Sturmian bounds for H₆⁵⁺ as a piece of the diamond lattice

Nuclei 1–6, each of charge 1, are fixed at (0,2,1), (1,1,0), (1,3,2), (2,0,1), (2,2,3) and (3,1,2), in units of 4/√3. An electron in ℝ³, at distances r₁, …, r₆ from them, has H = −½Δ − 1/r₁ − … − 1/r₆ in atomic units. We enclose its ground energy E.

Bounds are rounded outwards (lower ones down, upper ones up). Gaps come from the printed bounds.

The point group D₃d makes all 6 sites equivalent. The table gives the distances Rᵢⱼ, the potential of the other charges Zⱼ, and ⟨H⟩ (rounded up) in each nucleus's own 1s orbital. Distances, overlaps and matrices are shown rounded, but used unrounded.
site | to 1 | to 2 | to 3 | to 4 | to 5 | to 6 | Σ Zⱼ/Rᵢⱼ | 1s energy
1 | 0 | 4 | 4 | 6.53 | 6.53 | 7.66 | 0.937 | −1.43
Site 1 gives E ≤ −1.43, and merging all 6 units of charge gives E ≥ −18.

In the inner product of −½Δ + k²/2, k/rᵢ = Σₙ Pᵢₙ/n, where Pᵢₙ projects on the n² Sturmians of shell n about site i (hydrogen orbitals, all with exponent k). So H ≥ −k²/2 exactly when K = Σ ZᵢPᵢₙ/n is at most k (Birman–Schwinger). Past shell N, replacing 1/n by 1/(N+1) raises K and gives a lower bound on E, while replacing it by 0 gives an upper bound. As Σₙ Pᵢₙ = 1, either leaves a finite matrix.

For N = 1, K ≤ 3 + ½Σ ZᵢPᵢ₁, and that sum's nonzero eigenvalues are those of Mᵢⱼ = S(Rᵢⱼ)Zⱼ, with the overlap S(R) = (1+kR)e^(−kR). For a positive v, the top one lies between the least and greatest (Mv)ᵢ/vᵢ (Collatz–Wielandt). At k = 3.55, S(4) = 1.0×10⁻⁵ and the rest are under 0.0005. Each row sums to 1 + 2×1.0×10⁻⁵ + …, which unrounded is at most 1.001. So K ≤ 3 + 1.001/2 ≤ 3.55, and E ≥ −6.30125.
For the upper bound, K ≥ Σ ZᵢPᵢ₁. At k = 1.12, S(4) = 0.062, S(6.53) = 0.0055 and S(7.66) = 0.0018. Each row sums to 1 + 2×0.062 + 2×0.0055 + 0.0018, which unrounded is at least 1.137. So K reaches 1.137 ≥ 1.12, and E ≤ −0.6272.

More shells, with k tuned, give these bounds in interval arithmetic. Only functions invariant under D₃d are needed, as the ground state is positive.
N | functions | tail 6/(N+1) | lower | upper | gap/(−E) | time
1 | 1 | 3 | −6.13 | −0.64 | 354% | 20 ms
2 | 4 | 2 | −3.56 | −0.76 | 181% | 20 ms
3 | 10 | 3/2 | −2.54 | −0.97 | 101% | 20 ms
4 | 20 | 6/5 | −2.03 | −1.17 | 56% | 20 ms
6 | 56 | 6/7 | −1.67 | −1.42 | 16% | 30 ms
8 | 120 | 2/3 | −1.588 | −1.510 | 5.0% | 50 ms
12 | 364 | 6/13 | −1.562 | −1.538 | 1.5% | 0.3 s
16 | 816 | 6/17 | −1.5561 | −1.5466 | 0.61% | 1.5 s
20 | 1540 | 2/7 | −1.5543 | −1.5491 | 0.34% | 5.9 s
From N = 12 to 20 the gap falls like N^−3.0. The upper bound passes site 1's −1.43 by N = 8. An uncertified Ritz calculation in 294 Gaussians gives −1.5522.

A cut only misprices the weight beyond it. Here, uncertified, are the N = 20 trial state's weights ⟨Pᵢₙ⟩ in percent, the Gaussians' ⟨1/rᵢ⟩ = −∂E/∂Zᵢ, and the same derivative of the N = 2 lower bound.
site | n=1 | 2 | 3 | 4 | 5 | 6 | 7 | n>7 | ⟨1/rᵢ⟩ | at N=2
1 | 10.1 | 7.7 | 9.3 | 13.8 | 16.5 | 13.3 | 10.5 | 18.8 | 0.313 | 1.18
So ⟨−½Δ⟩ ≈ −1.552 + 6×0.313 ≈ 0.33.

Multiplying every length by t, at N = 16, with the nuclear repulsion U ≥ 2.810/t:
t | E | gap/(−E) | E + U at least
0.25 | [−4.6851, −4.6835] | 0.034% | 6.55
0.5 | [−2.7290, −2.7263] | 0.099% | 2.89
0.75 | [−1.9600, −1.9552] | 0.25% | 1.78
1 | [−1.5561, −1.5466] | 0.61% | 1.25
1.25 | [−1.317, −1.298] | 1.5% | 0.931
1.5 | [−1.168, −1.135] | 2.9% | 0.705
2 | [−1.006, −0.937] | 7.4% | 0.399